A parabolic quantum dot with Dresselhaus coupling in a magnetic field

An electron in the continuum plane has H = ½π² + 1.125r² + 1.25(σ_xπ_x − σ_yπ_y) − 0.1σ_z, with π = p + 2(−y, x) for a field B = 4, Pauli matrices σ and ħ = m = e = 1. Enclose E, the lowest level with J = L_z − σ_z/2 = 1/2.

Bounds, including intermediate ones, are rounded outwards (lower ones down, upper ones up). Relative gaps and percentages come from the printed numbers.

The Fock–Darwin frequencies are Ω = √(2.25 + 4) = 2.5 and Ω ± B/2 = 4.5 and 0.5. With n₊ and n₋ circular quanta, L_z = n₊ − n₋ and the energy is 2.5 + 4.5n₊ + ½n₋ − 0.1σ_z. The coupling raises n₊ while turning ↓ to ↑, with the squared element (1.25·4.5)²(n₊ + 1)/2.5 = (405/32)(n₊ + 1), and raises n₋ while turning ↑ to ↓, with (5/32)(n₋ + 1). The sector is a chain with energies aᵢ and bonds bᵢ from i to i + 1:
i | n₊, n₋, spin | aᵢ | bᵢ²
0 | 0, 0, ↓ | 2.6 | 405/32
1 | 1, 0, ↑ | 6.9 | 5/32
2 | 1, 1, ↓ | 7.6 | 25.3125
3 | 2, 1, ↑ | 11.9 | 0.3125
4 | 2, 2, ↓ | 12.6 | 37.96875
5 | 3, 2, ↑ | 16.9 | 0.46875
6 | 3, 3, ↓ | 17.6 | 50.625
7 | 4, 3, ↑ | 21.9 | 0.625

Read as a gauge field, the coupling costs 1.5625, and the diamagnetic inequality gives H ≥ 1.5 − 1.5625 − 0.1 = −0.1625. Completing a square on each mode instead leaves 2.5 + 0.1 − 2.8125 for ↓ and 2.5 − 0.1 − 0.3125 for ↑, so H ≥ −0.2125.

Cutting the chain gives upper bounds. For lower bounds, Cauchy–Schwarz trades each bond b of the tail for shifts −w and −b²/w of its two sites. If the tail then stays above ε, there are at most as many levels below ε as negative pivots dᵢ = aᵢ − ε − bᵢ²/dᵢ₊₁.

Keep 3 sites, with w alternating between 2.6 and 0.034 from b₂ on. Site 3 becomes 11.9 − 0.034 − 25.3125/2.6 ≥ 2.1304, and site 4 becomes 12.6 − 2.6 − 0.3125/0.034 ≥ 0.8088. Every two sites these rise by 0.13 and 0.40. At ε = 0.5846:
  d₂ = 7.0154 − 2.6 ≈ 4.4154
  d₁ = 6.3154 − (5/32)/4.4154 ≈ 6.2800125
  d₀ = 2.0154 − (405/32)/6.2800125 ≈ 0.000078
With no negative pivots, E ≥ 0.5846. The plain cut at ε = 0.5879 has
  d₂ = 7.0121
  d₁ = 6.3121 − (5/32)/7.012 ≈ 6.289817
  d₀ = 2.0121 − (405/32)/6.289817 ≈ −0.000081
With one negative pivot, E ≤ 0.5879.

Keep 6 sites, with w alternating between 0.033 and 2.6 from b₅ on. Site 6 becomes 17.6 − 2.6 − 0.46875/0.033 ≥ 0.7954545454, and site 7 becomes 21.9 − 0.033 − 50.625/2.6 ≥ 2.3958461538. Every two sites these rise by 0.27 and 0.13. At ε = 0.5852996480:
  d₅ = 16.314700352 − 0.033 ≈ 16.28170035
  d₄ = 12.014700352 − 37.96875/16.28170035 ≈ 9.682711114
  d₃ = 11.314700352 − 0.3125/9.682711114 ≈ 11.2824263333
  d₂ = 7.014700352 − 25.3125/11.2824263333 ≈ 4.7711669796
  d₁ = 6.314700352 − (5/32)/4.7711669796 ≈ 6.281951550571
  d₀ = 2.014700352 − (405/32)/6.281951550571 ≈ 0.000000000029
With no negative pivots, E ≥ 0.5852996480. The plain cut at ε = 0.5852996533 has
  d₅ = 16.3147003467
  d₄ = 12.0147003467 − 37.96875/16.314700347 ≈ 9.687428059
  d₃ = 11.3147003467 − 0.3125/9.687428059 ≈ 11.28244204263
  d₂ = 7.0147003467 − 25.3125/11.28244204263 ≈ 4.77117009816
  d₁ = 6.3147003467 − (5/32)/4.77117009816 ≈ 6.281951566676
  d₀ = 2.0147003467 − (405/32)/6.281951566676 ≈ −0.00000000011
With one negative pivot, E ≤ 0.5852996533.

In exact arithmetic, with gaps relative to the oscillator energy 2.5:
sites | first w | lower | upper | relative gap | seconds
1 | 2.6 | −0.1 | 2.7 | 1.1 | 0.04
2 | 0.036 | 0.5845 | 0.5933 | 0.0035 | 0.04
3 | 2.6 | 0.5846 | 0.5879 | 0.0013 | 0.04
4 | 0.034 | 0.585299 | 0.585311 | 4.8e-6 | 0.04
5 | 2.6 | 0.5852993 | 0.5853018 | 1.0e-6 | 0.04
6 | 0.033 | 0.5852996480 | 0.5852996533 | 2.1e-9 | 0.04

The eigenstate's weights on sites 0 to 5 are about 0.7556, 0.2423, 0.0017, 3.3e-4, 1.1e-6 and 1.6e-7 (uncertified). They give ⟨σ_z⟩ ≈ −0.515. Second-order perturbation theory from site 0 gives 2.6 − (405/32)/4.3 ≈ −0.343, which is below the best lower bound by 37% of 2.5.

The lowest level at six values of J:
J | without the coupling | lower | upper
3/2 | 7.1 | 3.76977 | 3.76978
1/2 | 2.6 | 0.58529 | 0.58530
−1/2 | 2.4 | 0.99344 | 0.99345
−3/2 | 2.9 | 1.41097 | 1.41098
−5/2 | 3.4 | 1.83545 | 1.83546
−7/2 | 3.9 | 2.26534 | 2.26535
Of these, J = 1/2 is the lowest.